²⁸Na in the d5/2–s1/2–d3/2 shell model with a Gaussian force, spin 0

²⁸Na is modelled as three protons and nine neutrons outside an inert ¹⁶O core, in the finite basis of the orbits 0d5/2, 1s1/2 and 0d3/2 at ε = 0, 0.9 and 5.1 MeV. They interact only through the force v exp(−r₁₂²/(0.8 b)²), for oscillator orbitals of length b, with v = −48, −32, 0 and 0 MeV in triplet-even, singlet-even, triplet-odd and singlet-odd states. Bound E, the lowest of the 287 levels with spin I = 0.

Bounds are rounded outwards (lower ones down, upper ones up). Gaps come from the printed numbers, and each set of other percentages is rounded to sum to 100%, counting any unlisted rest.

Diagonal elements of the interaction V, in MeV:
d5/2–d5/2, J = 0…5: −1.87, −1.59, −0.57, −1.15, −0.30, −2.24
d5/2–s1/2, J = 2, 3: −0.83, −2.08 (T = 0) and −0.83, 0 (T = 1)
d5/2–d3/2, J = 1…4: −3.49, −1.78, −0.99, −2.24 (T = 0) and 0, −0.28, 0, −1.19 (T = 1)
s1/2–s1/2, J = 0, 1: −1.65, −2.47
s1/2–d3/2, J = 1, 2: −2.08, −1.25 (T = 0) and 0, −0.56 (T = 1)
d3/2–d3/2, J = 0…3: −1.25, −1.37, −0.33, −1.87
Between J = 0 pairs in d5/2, s1/2, d3/2, V ≈ [−1.87, −0.61, −1.53; −0.61, −1.65, −0.49; −1.53, −0.49, −1.25].

Average over all determinants of protons (d5/2)³, neutrons (d5/2)⁶ (s1/2)² (d3/2)¹. Pair counts times means of the unrounded V, isospin 0 then 1, are 10.5·(−1.7831) + 25.5·(−0.4932) for d5/2–d5/2, 3·(−1.5622) + 15·(−0.3472) for d5/2–s1/2, 1.5·(−1.9360) + 7.5·(−0.5072) for d5/2–d3/2, 1·(−1.6464) for s1/2–s1/2 and 2·(−0.3472) for s1/2–d3/2. With Σε = 6.9, this centroid, taken without regard to spin, is −43.34.

H is the sum over 66 pairs of V + (ε₁ + ε₂)/11, whose lowest eigenvalues, with their (J, T), are at least −4.856 (1, 0), −3.164 (0, 1), −2.975 (3, 0), −2.699 (2, 0) and −2.521 (1, 0). So E ≥ 66·(−4.856) ≥ −320.50. By Yang's bound one pair state holds at most 12·14/(2·24) = 7/2 pairs, so filling the multiplets gives E ≥ (21/2)·(−4.856) + (21/2)·(−3.164) + (49/2)·(−2.975) + (35/2)·(−2.699) + 3·(−2.521) ≥ −211.90.

Minimizing ⟨H⟩ over two-body density matrices that obey necessary conditions gives a lower bound. Coupled to good angular momentum, the matrix has 63 entries, with ⟨I²⟩ = 0 and ⟨T²⟩ ≥ 12. D, Q and G require ⟨O†O⟩ ≥ 0 for O = aa, a†a† and a†a, and T1 and T2 require ⟨O†O + OO†⟩ ≥ 0 for a†a†a† and a†a†a, in blocks labelled by the rank and isospin of O. Where a row's optimum clearly violates a block not yet imposed, one is named. The last row gives up isospin averaging, to fix exactly Z = 3 valence protons.
conditions | blocks, largest size | E ≥ | gap | violated eigenvalue | time
D | 10, 5 | −164.73 | 2312% | G(1, 0): −10 | 30 ms
DQ | 20, 5 | −163.46 | 2288% | G(1, 0): −3.6 | 50 ms
DG | 22, 8 | −61.05 | 311% | Q(3, 0): −0.23 | 0.1 s
DQG | 32, 8 | −58.78 | 267% | T2(1/2, 1/2): −0.30 | 0.1 s
+T1 | 45, 22 | −55.99 | 213% | T2(3/2, 1/2): −0.12 | 0.3 s
+T2 | 60, 66 | −51.93 | 135% | – | 0.9 s
+sharp Z | 64, 130 | −49.28 | 83% | – | 18 s
From above, diagonalization (6,116 states, 3 s) gives −44.96. So −49.28 ≤ E ≤ −44.96 MeV, with the lower bound from the +sharp Z row, whose own certificate isn't printed. Gaps to that upper bound are shares of 5.18 MeV, the depth of V's lowest eigenvalue.

In the trial state, the DQG certificate's squares make up its gap of 13.82 MeV (G 87%, D 9%, Q 4%). Of its 12 G blocks, these matter most. Listed, from unrounded values, are the lowest eigenvalue at the DQ optimum, the MeV lost if the block is dropped, its squares' value in the trial state, and the main transitions in its leading square (where that is well determined).
block | eigenvalue | loss | value | transitions
(1, 0) | −3.56 | 14 | 0.81 | –
(1, 1) | −1.33 | 4.6 | 4.77 | 42% d3/2→d5/2, 21% d5/2→d5/2, 17% d5/2→d3/2
(3, 0) | −1.46 | 4.1 | 3.05 | 48% d3/2→d5/2, 20% d5/2→s1/2, 15% s1/2→d5/2
(2, 0) | −2.96 | 3.0 | 1.07 | 63% d3/2→d5/2, 16% d3/2→s1/2, 8% d5/2→d5/2
(2, 1) | −0.65 | 1.8 | 2.18 | 27% s1/2→d5/2, 24% d3/2→s1/2, 18% d3/2→d5/2
(4, 0) | −0.29 | 0.022 | 0.06 | 77% d5/2→d5/2, 22% d3/2→d5/2

The orbits' occupations (uncertified), and the number of pairs in the fullest J = 0 isotriplet:
optimum | d5/2 | s1/2 | d3/2 | pairs
DQ | 6.00 | 2.00 | 4.00 | 18.00
DQG | 6.69 | 2.23 | 3.08 | 1.72
+T1 | 7.41 | 2.34 | 2.25 | 1.95
+T2 | 7.97 | 2.56 | 1.47 | 2.15
diagonalization | 8.76 | 1.76 | 1.48 | 1.64

The lowest level of each of these spins, with the same H, has these two lower bounds and upper bound:
I | DQG | +T2, proton number fixed exactly | E ≤
0 | −58.78 | −49.28 | −44.96
1 | −58.71 | −49.16 | −47.04
2 | −58.48 | −48.89 | −46.78
3 | −58.13 | −48.44 | −46.64
4 | −57.66 | −47.79 | −46.50
5 | −57.06 | −46.87 | −45.20
6 | −56.33 | −45.64 | −44.77
These figures can't order I = 0, 2, 3 or 4 against I = 1. Above the I = 1 level, I = 5 lies at 0.17 to 3.96 and I = 6 lies at 1.40 to 4.39 MeV.